Which solvable potential comes closest to a sum of two powers?

In the continuum in three dimensions, H = −∇² + V(r) (ħ = 1, mass ½), with V(r) = r² + r^(3/2). With n radial nodes, bound the levels (n = 0, ℓ = 0), (n = 1, ℓ = 0), (n = 1, ℓ = 1) and (n = 2, ℓ = 0) by pointwise comparison with solvable potentials. Errors, in brackets, are relative to the kinetic energy.

Bounds are rounded outwards (lower ones down, upper ones up). Errors and the gap come from the printed numbers.

Let U be V plus the centrifugal term. If U − W ≥ c everywhere, min–max puts each level above c plus W's level, and U − W ≤ c puts it below. Each c is proved in interval arithmetic, for rounded parameters. Only some of the forms tried are listed. On each side the last is the best, leaving aside any that barely improves on a simpler one. Errors are measured from the middle of the node count's interval.

For n = 0, ℓ = 0, U = r² + r^(3/2), and a validated node count gives 4.1533 < E < 4.1534, with a kinetic energy near 1.95.
- The oscillator form, W = s(s − 1)/r² + b²r², has the level b(4n + 2s + 1). With s = 1 and b = 1: W = r² and U − W ≥ 0, tightest at r = 0. Adding 1·3 ≈ 3.000 gives E ≥ 3.00 (59%).
- Pseudoharmonic, with s = 0.86 and b = 1: W = −0.1204/r² + r² and U − W ≥ 0.799, tightest at r ≈ 0.59. Adding 1·2.72 ≈ 2.720 gives E ≥ 3.51 (33%).
- The Pöschl–Teller form, W = α²s(s − 1)/sinh²(αr) − α²b(b + 1) sech²(αr), has the level −α²(b − s − 2n)² if b > s + 2n. With α = 0.24, s = 0.99 and b = 23.4: W = −0.00057024/sinh²(0.24r) − 32.887296 sech²(0.24r) and U − W ≥ 33.0582, tightest at r ≈ 0.44 and 1.4. Adding −(0.24·22.41)² ≈ −28.9272 gives E ≥ 4.131 (1.1%).
- Oscillator, with s = 1 and b = 1.31: W = 1.7161r² and U − W ≤ 0.2873, tightest at r ≈ 1.1. Adding 1.31·3 ≈ 3.9300 gives E ≤ 4.218 (3.3%).
- From above, the search found no gain from moving s away from 1 in the oscillator form.
The gap is 4.5%. This is how far the two best curves lie from U:
r | 0.26 | 0.55 | 0.95 | 1.4 | 2
probability inside r | 2% | 15% | 50% | 83% | 98%
Pöschl–Teller, below | 0.048 | 0.006 | 0.016 | 0.0002 | 0.111
oscillator, above | 0.203 | 0.096 | 0.008 | 0.034 | 0.323

For n = 1, ℓ = 0, U = r² + r^(3/2), and a validated node count gives 9.2035 < E < 9.2036, with a kinetic energy near 4.35.
- Oscillator, with s = 1 and b = 1: W = r² and U − W ≥ 0, tightest at r = 0. Adding 1·7 ≈ 7.000 gives E ≥ 7.00 (51%).
- Pseudoharmonic, with s = 0.86 and b = 1: W = −0.1204/r² + r² and U − W ≥ 0.799, tightest at r ≈ 0.59. Adding 1·6.72 ≈ 6.720 gives E ≥ 7.51 (39%).
- Pöschl–Teller, with α = 0.17, s = 0.99 and b = 45.8: W = −0.00028611/sinh²(0.17r) − 61.945416 sech²(0.17r) and U − W ≥ 62.1312, tightest at r ≈ 0.39 and 2.1. Adding −(0.17·42.81)² ≈ −52.9649 gives E ≥ 9.166 (0.86%).
- Oscillator, with s = 1 and b = 1.26: W = 1.5876r² and U − W ≤ 0.52, tightest at r ≈ 1.6. Adding 1.26·7 ≈ 8.820 gives E ≤ 9.34 (3.1%).

For n = 1, ℓ = 1, U = r² + r^(3/2) + 2/r², and a validated node count gives 11.6979 < E < 11.6980, with a kinetic energy near 5.54.
- Pseudoharmonic, with s = 1.65 and b = 1: W = 1.0725/r² + r² and U − W ≥ 1.916, tightest at r ≈ 1.1. Adding 1·8.3 ≈ 8.300 gives E ≥ 10.21 (27%).
- Pöschl–Teller, with α = 0.14, s = 1.98 and b = 66.1: W = 0.03803184/sinh²(0.14r) − 86.932076 sech²(0.14r) and U − W ≥ 87.3079, tightest at r ≈ 2.2. Adding −(0.14·62.12)² ≈ −75.6343 gives E ≥ 11.673 (0.45%).
- Oscillator, with s = 2 and b = 1.24: W = 2/r² + 1.5376r² and U − W ≤ 0.679, tightest at r ≈ 1.9. Adding 1.24·9 ≈ 11.160 gives E ≤ 11.84 (2.6%).

For n = 2, ℓ = 0, U = r² + r^(3/2), and a validated node count gives 14.1160 < E < 14.1161, with a kinetic energy near 6.70.
- Oscillator, with s = 1 and b = 1: W = r² and U − W ≥ 0, tightest at r = 0. Adding 1·11 ≈ 11.000 gives E ≥ 11.00 (47%).
- Pseudoharmonic, with s = 0.85 and b = 1: W = −0.1275/r² + r² and U − W ≥ 0.818, tightest at r ≈ 0.60. Adding 1·10.7 ≈ 10.700 gives E ≥ 11.51 (39%).
- Pöschl–Teller, with α = 0.14, s = 0.99 and b = 66.7: W = −0.00019404/sinh²(0.14r) − 88.505564 sech²(0.14r) and U − W ≥ 88.6951, tightest at r ≈ 2.5. Adding −(0.14·61.71)² ≈ −74.6392 gives E ≥ 14.055 (0.91%).
- Oscillator, with s = 1 and b = 1.23: W = 1.5129r² and U − W ≤ 0.782, tightest at r ≈ 2.1. Adding 1.23·11 ≈ 13.530 gives E ≤ 14.32 (3.0%).

By these comparisons, the step from (n = 1, ℓ = 1) up to (n = 2, ℓ = 0) is between 2.21 and 2.65, which proves their order.